Stark shift of vinylstannane at 60 kV/cm

Treat vinylstannane (SMILES C=[CH][SnH3]) as a rigid rotor with principal axes a, b and c, ignoring nuclear spin. Its calculated dipole (B3LYP/def2-SVPD) is 0.61 D along the a axis and 0.1 D along the b axis. With no angular momentum about the field, a state is a function of the field's direction n = (x, y, z) in the frame (a, b, c). In GHz, with its rounded rotational constants, a coupling of 0.5034 per D·kV/cm and L = −i n×∇ on the unit sphere,

H = 29.3 L_x² + 2.94 L_y² + 2.79 L_z² − 18.4x − 3y.

Bound its lowest eigenvalue E, and how well 60 kV/cm orients the dipole. All claims are about this model, not about experiment.

Bounds, including derived ones and any figure marked "at least", are rounded outwards (lower ones down, upper ones up), and the field term's minimum is rounded down. Gaps and percentages come from the printed bounds.

The field term alone gives E ≥ −18.6430. To use the kinetic energy, take Barta's bound E ≥ min Hψ/ψ with ψ = exp(k·n). The linear part of this local energy is (5.73k_x − 18.4)x + (32.09k_y − 3)y, when k_z = 0, and the rest is −29.3(n×k)_x² − 2.94(n×k)_y² − 2.79(n×k)_z². Cancelling the linear part, with k ≈ (3.21, 0.0935, 0), proves E ≥ −30.6, worse than before. The better choice k = (1.5, 0.08, 0) has

Hψ/ψ ≈ −9.805x − 0.4328y − 0.0179x² + 0.6696xy − 6.2775y² − 6.8025z².

Add 6.803(x² + y² + z² − 1), which is zero, and complete the squares:

6.785(x + 0.04934y − 0.7225)² + 0.509(y + 0.05011)² + 0.00048z² − 10.3465.

Done in exact fractions, this gives E ≥ −10.347.

From above, k = (1.76, 0.08, 0) has |⟨n⟩| = coth 2|k| − 1/(2|k|) = 0.717943, with |k| = 1.76182, and energy (0.717943/1.76182)(2.865·1.76² + 16.045·0.08² − 18.4·1.76 − 3·0.08). Hence E ≤ −9.636.

For a convergent ladder, keep the spherical harmonics up to J, and within the rest replace the field term by its minimum, about −18.6430. That lowers H and leaves only shell J + 1 coupled; higher shells lie above 2.79(J + 2)(J + 3) − 18.6430. At J = 0 the coupled levels solve E = −18.4²/[3(−12.91 − E)] − 3²/[3(13.45 − E)], the rest of shell 1 lies at 13.60, and the bound is the least of all these.

J | lower | Ritz (upper) | gap/|E| | time
0 | −19 | 0 | 196% | 5 ms
1 | −12.2 | −8.1 | 42% | 5 ms
2 | −9.78 | −9.56 | 2.3% | 5 ms
3 | −9.6828 | −9.6776 | 0.054% | 5 ms
4 | −9.681388 | −9.681324 | 0.00066% | 6 ms
5 | −9.6813754 | −9.6813748 | 6.2×10⁻⁶% | 8 ms

So the exponentials miss E by 6.9% from below and 0.47% from above, and the ladder passes them at J = 2 and J = 3. Second-order perturbation theory, −(18.4²/5.73 + 3²/32.09)/3 = −19.8, is too low by at least 10. Harmonic libration about the field, with quanta 10.20 and 11.62, gives half their sum less 18.6430, or −7.733, too high by at least 1.9. Taken alone, the dipole along a gives [−9.6310, −9.6309] and the dipole along b gives [−0.093360, −0.093359]; their sum is too low by at least 0.042.

E is concave in the field, and its slope against the relative field is −√(18.4² + 3²)⟨cos⟩, for the angle between dipole and field. At 59.4 and 60.6 kV/cm it is at least −9.54856 and −9.81447, against at most −9.68137 midway. So (−9.54856 + 9.68137)/0.01 ≤ √(18.4² + 3²)⟨cos⟩ ≤ (−9.68137 + 9.81447)/0.01, and for vinylstannane ⟨cos⟩ lies in [0.7123, 0.7140]. The last Ritz state has ⟨n⟩ = (0.717, 0.034, 0), uncertified, for a dipole along (0.987, 0.161, 0). The next eigenvalue of this H, 5.73 above E without a field, lies in [7.172220, 7.172244] by the last row's matrices, which is 16.8535 to 16.8537 above it.

Gaps and ratios use the printed bounds unless stated. Intermediate decimals and uncertified values are each rounded from full precision, but the libration estimate uses the printed ones. The comparisons with E use the table's best bounds, which are tighter than the worked exponentials'.